Ground-state bootstrap of a pair of quartic oscillators

On the whole of ℝ², with ħ = 1, H = ½(p_x² + p_y²) + V and
  V = 0.5(x² + y²) + (x⁴ + y⁴) + 0.25(x − y)² − x².
Bound the ground energy E₀ on both sides.

Bounds, including derived ones, are rounded outwards (lower ones down, upper ones up). Widths and growth factors come from the printed numbers, and keep two significant digits.

Expanded, V = x⁴ + y⁴ − 0.25x² − 0.5xy + 0.75y². The ground state is invariant under (x, y) → (−x, −y). The partial derivatives of V are
  V_x = 4x³ − 0.5x − 0.5y
  V_y = 4y³ − 0.5x + 1.5y
Stationarity, ⟨[H, O]⟩ = 0, gives
  O = xp_x: ⟨p_x²⟩ = 4⟨x⁴⟩ − 0.5⟨x²⟩ − 0.5⟨xy⟩
  O = yp_y: ⟨p_y²⟩ = 4⟨y⁴⟩ − 0.5⟨xy⟩ + 1.5⟨y²⟩
  O = xp_y − yp_x: −4⟨x³y⟩ + 4⟨xy³⟩ − 0.5⟨x²⟩ + 2⟨xy⟩ + 0.5⟨y²⟩ = 0
So E₀ = ⟨ε⟩, with ε = 3x⁴ + 3y⁴ − 0.5x² − xy + 1.5y².

Every state has ⟨O†O⟩ ≥ 0, and the ground state also has ⟨O†[H, O]⟩ ≥ 0, as O cannot lower its energy. For O = ∂_x + W, with a polynomial W, these are ⟨P⟩ ≥ 0 and ⟨N⟩ ≥ 0, where
  P = xV_x + W² − W_x, N = ½V_xx − 2WV_x + 0.5|∇W|², and likewise in the other variables.

From below:
  O = ∂_x + 1.1x − 0.2y: P₁ = 4x⁴ + 0.71x² − 0.94xy + 0.04y² − 1.1
  O = ∂_y − 0.2x + 1.6y: P₂ = 4y⁴ + 0.04x² − 1.14xy + 4.06y² − 1.6
  ε − 0.5P₁ − 0.5P₂ = x⁴ + y⁴ − 0.875x² + 0.04xy − 0.55y² + 1.35
This equals 1.06 + vᵀGv, where the positive pivots of G's Gaussian elimination show that it is a sum of squares:
  v = (y², xy, x², 1), G = [1, 0, −0.03, −0.275; 0, 0.06, 0, 0.02; −0.03, 0, 1, −0.4375; −0.275, 0.02, −0.4375, 0.29], pivots ≈ 1.0, 0.060, 1.0, 0.0088
Hence E₀ ≥ 1.06.

From above:
  O = ∂_x + 2.7x: N₃ = −21.6x⁴ + 8.7x² + 2.7xy + 3.395
  O = ∂_y + 2.6y: N₄ = −20.8y⁴ + 2.6xy − 1.8y² + 4.13
  −ε − 0.2N₃ − 0.2N₄ = 1.32x⁴ + 1.16y⁴ − 1.24x² − 0.06xy − 1.14y² − 1.505
This equals −2.13 + Σ vᵀGv:
  v = (y², x², 1), G = [1.16, 0, −0.585; 0, 1.32, −0.64; −0.585, −0.64, 0.625], pivots ≈ 1.2, 1.3, 0.020
  v = (y, x), G = [0.03, −0.03; −0.03, 0.04], pivots ≈ 0.030, 0.010
Hence E₀ ≤ 2.13.

Give weight 1 to x and y and weight 2 to each momentum. Both conditions, for all O up to a total weight, and stationarity, for products of two such O, form a semidefinite program in the moments. Its least and greatest ⟨H⟩ bound E₀, and its duals are checked exactly. The width between the bounds is relative to the zero-point energy, E₀ − min V ≈ 1.48.

constraints | free moments | lower | upper | width | seconds
⟨V⟩ with position moments only | 8 | −0.0275 | none | — | 0.02
weight 2, without ⟨O†[H, O]⟩ ≥ 0 | 7 | 1.08 | none | — | 0.02
weight 2 (8 operators) | 7 | 1.08 | 2.03 | 0.64 | 0.04
weight 3 (16 operators) | 15 | 1.4515 | 1.499 | 0.032 | 0.06
weight 4 (30 operators) | 24 | 1.455213 | 1.45602 | 5.5×10⁻⁴ | 0.2
weight 5 (50 operators) | 39 | 1.45523109 | 1.4552325 | 9.5×10⁻⁷ | 0.5
weight 6 (80 operators) | 55 | 1.45523113 | 1.45523115 | 1.4×10⁻⁸ | 2

Trial states give E₀ ≤ 1.4604 (Hartree product) and E₀ ≤ 1.45523114 (44 oscillator states a variable). The bootstrap's upper bound passes the first at weight 4.

With constraints left out at weight 4, each bound's distance from the opposite end of the best interval, [1.45523113, 1.45523114], grows by the factor in brackets:

restriction | lower | upper
momenta appear in no product | 1.4464 (×490) | 2.01 (×700)
no product of two momenta | 1.45508 (×8.3) | 1.45605 (×1.0)
⟨O†[H, O]⟩ ≥ 0 only to weight 3, stationarity kept | 1.4515 (×210) | 1.499 (×55)
⟨O†O⟩ only to weight 3 | 1.4516 (×200) | 1.471 (×20)
no O of weight 4 acts on y | 1.45436 (×48) | 1.468 (×16)

The same constraints bound other means. The further columns are uncertified.

mean of | certified at weight 4 | a loose optimum at weight 2, without ⟨O†[H, O]⟩ ≥ 0 | Hartree product state
x² | [0.3066, 0.3080] | 0.4512 | 0.31
y² | [0.24603, 0.24630] | 0.31 | 0.24
xy | [0.02038, 0.02066] | 0.049 | 0 within 10⁻⁴
x⁴ | [0.25168, 0.25187] | 0.2036 | 0.25
p_x² | [0.84277, 0.84352] | 0.56 | 0.84

The loose optimum has ⟨x⁴⟩/⟨x²⟩² = 1.00, as if |x| took a single value, while the true ratio is in [2.653, 2.680]. The covariance of x and y is in [0.02038, 0.02066], so they are correlated. The harmonic approximation min V + ½Σω, with min V ≈ −0.027 and ω ≈ 1.04, 1.45, gives 1.218, which is provably too low.